A copper complex with 3 nuclei, in a field

An electron spin 1/2 has H = 9 Sᶻ + Σ A S·I (model values, MHz) with 2 × ¹H (I = 1/2, A = −3) and 1 × ⁶³Cu (I = 3/2, A = −4). Bound the lowest energy E at M = Sᶻ + Σ Iᶻ = 0 and 1.

Bounds are rounded outwards (lower ones down, upper ones up), and the pieces' minima and the coefficients in Hψ/ψ are rounded down. Gains and percentages come from the printed bounds.

A star of bonds has no sign problem, so by Perron–Frobenius each group's total spin K is maximal in the lowest state, K = (1, 3/2). Give each a piece A S·K + βSᶻ − μm, with m = Sᶻ + Kᶻ. These sum to H − μM if Σβ = 9 + μ, and then E ≥ μM + the sum of their minima. Their lower Breit–Rabi levels are −A/4 − μm − ½√(A²(K+½)² + 2Aβm + β²), or AK/2 ± β/2 − μm in the stretched states m = ±(K+½). With μ = 0, β = (9, 0) gives E ≥ −6.000 − 3.000 = −9 at every M.

Barta's bound is E ≥ min Hψ/ψ for any ψ > 0, with the off-diagonal elements made negative. View a group as 2K qubits with n up, and take ψ = Π zⁿ. To the diagonal energy, flip-flops add −Σ|A|z(2K − n)/2 with the electron up, and −Σ|A|n/(2z) with it down.

M = 0. The basis state Sᶻ = −1/2, Kᶻ = (1, −1/2) gives E ≤ −(9 − 3×1 + 4×1/2)/2 = −4. With μ = 1.05 the minima are:
  A = −3, β = 4.3, at m = −1/2: 0.75 + 0.525 − ½√(4.5² + 12.9 + 4.3²) ≥ −2.319
  A = −4, β = 5.75, at m = −1: 1 + 1.05 − ½√(8² + 46 + 5.75²) ≥ −3.931
So E ≥ −2.319 − 3.931 = −6.25. With z = (2.386, 2.04), Hψ/ψ is at least:
  electron up, Σn = 2: −10.398 + 2.079n₁ + 2.08n₂, least at (2, 0): −6.24
  electron down, Σn = 3: −9 + 0.871n₁ + 1.019n₂, least at (2, 1): −6.239
So E ≥ −6.24 by Barta. Diagonalizing 6 states certifies [−6.15838, −6.15837], with ⟨Kᶻ⟩ ≈ (0.31, 0.01).

M = 1. The basis state Sᶻ = −1/2, Kᶻ = (1, 1/2) gives E ≤ −(9 − 3×1 − 4×1/2)/2 = −2. With μ = 1.4 the minima are:
  A = −3, β = 4.4, at m = 1/2: 0.75 − 0.7 − ½√(4.5² − 13.2 + 4.4²) ≥ −2.520
  A = −4, β = 6, at m = 1: 1 − 1.4 − ½√(8² − 48 + 6²) ≥ −4.006
So E ≥ −2.520 − 4.006 + 1.4 = −5.126. With z = (2.642, 2.232), Hψ/ψ is at least:
  electron up, Σn = 3: −12.318 + 2.463n₁ + 2.464n₂, least at (2, 1): −4.928
  electron down, Σn = 4: −9 + 0.932n₁ + 1.103n₂, least at (2, 2): −4.93
So E ≥ −4.93 by Barta. Diagonalizing 5 states certifies [−4.8891, −4.8890], with ⟨Kᶻ⟩ ≈ (0.62, 0.62).

Each bound's distance from the upper end of E's enclosure, relative to that end's gain below the basis state. The last two bounds optimize a log ψ that is quadratic in the n's:
M | gain | pieces | Barta | quadratic, lower | quadratic, upper
0 | 2.15837 | 4.2% | 3.8% | −6.1627 (0.20%) | −6.15836 (<0.01%)
1 | 2.889 | 8.2% | 1.4% | −4.8891 (<0.01%) | −4.8890 (<0.01%)